Weighted Anderson clusters for a spin-1 Heisenberg strip with two sites and two triangles per cell

Each cell n ∈ ℤ has spins aₙ and bₙ of length 1 (ħ = 1), and

H = Σₙ [aₙ·bₙ + bₙ·aₙ₊₂ + 2 aₙ·aₙ₊₁ + aₙ·aₙ₊₂].

Bound the ground-state energy per cell, e, by sharing each coupling among its copies in a finite cluster, equally and then optimally.

Gaps come from the printed, rounded bounds.

If the translates of K add up to H, then e is at least K's lowest level. All bounds are verified and rounded outwards. On the consecutive sites a₁, b₁, a₂, b₂, a₃ (written a₁…a₃), equal shares give

K = (1/2) (a₁·b₁ + a₂·b₂) + b₁·a₃ + a₁·a₂ + a₂·a₃ + a₁·a₃.

The lowest sectors of K begin at −4.503 for total spin 0 (6 multiplets), −4.6614 for 1 (15), −3.833 for 2 (15) and −2.113 for 3 (10). So e ≥ −4.662.

The lowest multiplet has ⟨a₁·b₁⟩ = −0.74 and ⟨a₂·b₂⟩ = −1.15; ⟨a₁·a₂⟩ = −1.48 and ⟨a₂·a₃⟩ = −1.01. To first order, moving part of a positive coupling to a copy with a higher mean raises the level. Optimizing and rounding gives

K = 0.55 a₁·b₁ + 0.45 a₂·b₂ + b₁·a₃ + 0.85 a₁·a₂ + 1.15 a₂·a₃ + a₁·a₃.

The lowest sectors of K begin at −4.479 for total spin 0, −4.616 for 1, −3.879 for 2 and −2.467 for 3. So e ≥ −4.616.

Matrix-product states of bond dimension χ give e ≤ −3.695 (χ = 2), −3.928 (χ = 4), −3.991 (χ = 8), −4.017 (χ = 16), −4.025 (χ = 32) and −4.027 (χ = 48). For 6 of the 9 clusters tried, picked by their results, the table has the lower bound with equal shares, that level's total spin, and the bound with optimized shares. A gap is the distance to −4.027 as a fraction of |e| ≈ 4.027.

cluster | spins | states | equal shares | total spin | gap | optimized | gap | time
a₁…a₃ | 5 | 243 | −4.662 | 1 | 16% | −4.616 | 15% | 0.03 s
b₁…a₄ | 6 | 729 | −4.432 | 1 | 10% | −4.308 | 7.0% | 0.03 s
a₁…a₄ | 7 | 2187 | −4.467 | 1 | 11% | −4.153 | 3.1% | 0.2 s
b₁…a₅ | 8 | 6561 | −4.369 | 0 | 8.5% | −4.123 | 2.4% | 0.5 s
a₁…a₅ | 9 | 19683 | −4.340 | 1 | 7.8% | −4.092 | 1.6% | 3 s
b₁…b₅ | 9 | 19683 | −4.325 | 1 | 7.4% | −4.120 | 2.3% | 3 s

So −4.092 ≤ e ≤ −4.027. The lower bound comes from the row a₁…a₅, by a separate certificate that is not printed. Optimized, b₁…a₄ already beats the −4.325 of nine spins with equal shares. On a₁…a₄ optimizing gains 0.314. With the rest kept equal, reweighting aₙ·bₙ, bₙ·aₙ₊₂ and aₙ·aₙ₊₂ alone recovers 34% of the unrounded gain; aₙ·aₙ₊₁ alone, 35% (separate gains need not add up).

On a₁…a₅, the rounded shares below, listed from left to right, prove e ≥ −4.093. This cluster's −4.092 in the table above uses the shares before rounding. At the optimum, some state of the lowest level gives all copies of a term one mean. The means are uncertified.

term | copies' means at equal shares | new shares | common mean at the optimum | trial state
aₙ·bₙ | −1.37, −0.95, −0.91, −1.12 | 0.13, 0.1, 0.6, 0.17 | −1.155 | −1.166
bₙ·aₙ₊₂ | −1.32, −1.16, −1.59 | 0.6, 0.25, 0.15 | −1.173 | −1.165
aₙ·aₙ₊₁ | −1.58, −1.11, −1.01, −1.30 | 0.05, 0.72, 0.95, 0.28 | −1.183 | −1.179
aₙ·aₙ₊₂ | 0.79, 0.40, 0.62 | 0.2, 0.45, 0.35 | 0.603 | 0.662

With coupling J on aₙ·bₙ, bₙ·aₙ₊₂ and aₙ·aₙ₊₂, the cluster a₁…a₃ has these rounded best shares. The upper bounds use χ ≤ 16.

J | equal-share bound | shares of aₙ·bₙ | aₙ·aₙ₊₁ | e ≥ | e ≤
0.25 | −3.347 | −0.1, 0.35 | 0.9, 1.1 | −3.238 | −2.957
0.5 | −3.733 | 0.1, 0.4 | 0.8, 1.2 | −3.666 | −3.259
1.5 | −6.064 | 1.15, 0.35 | 0.9, 1.1 | −5.641 | −4.883
2 | −7.683 | 1.75, 0.25 | 1, 1 | −6.878 | −5.815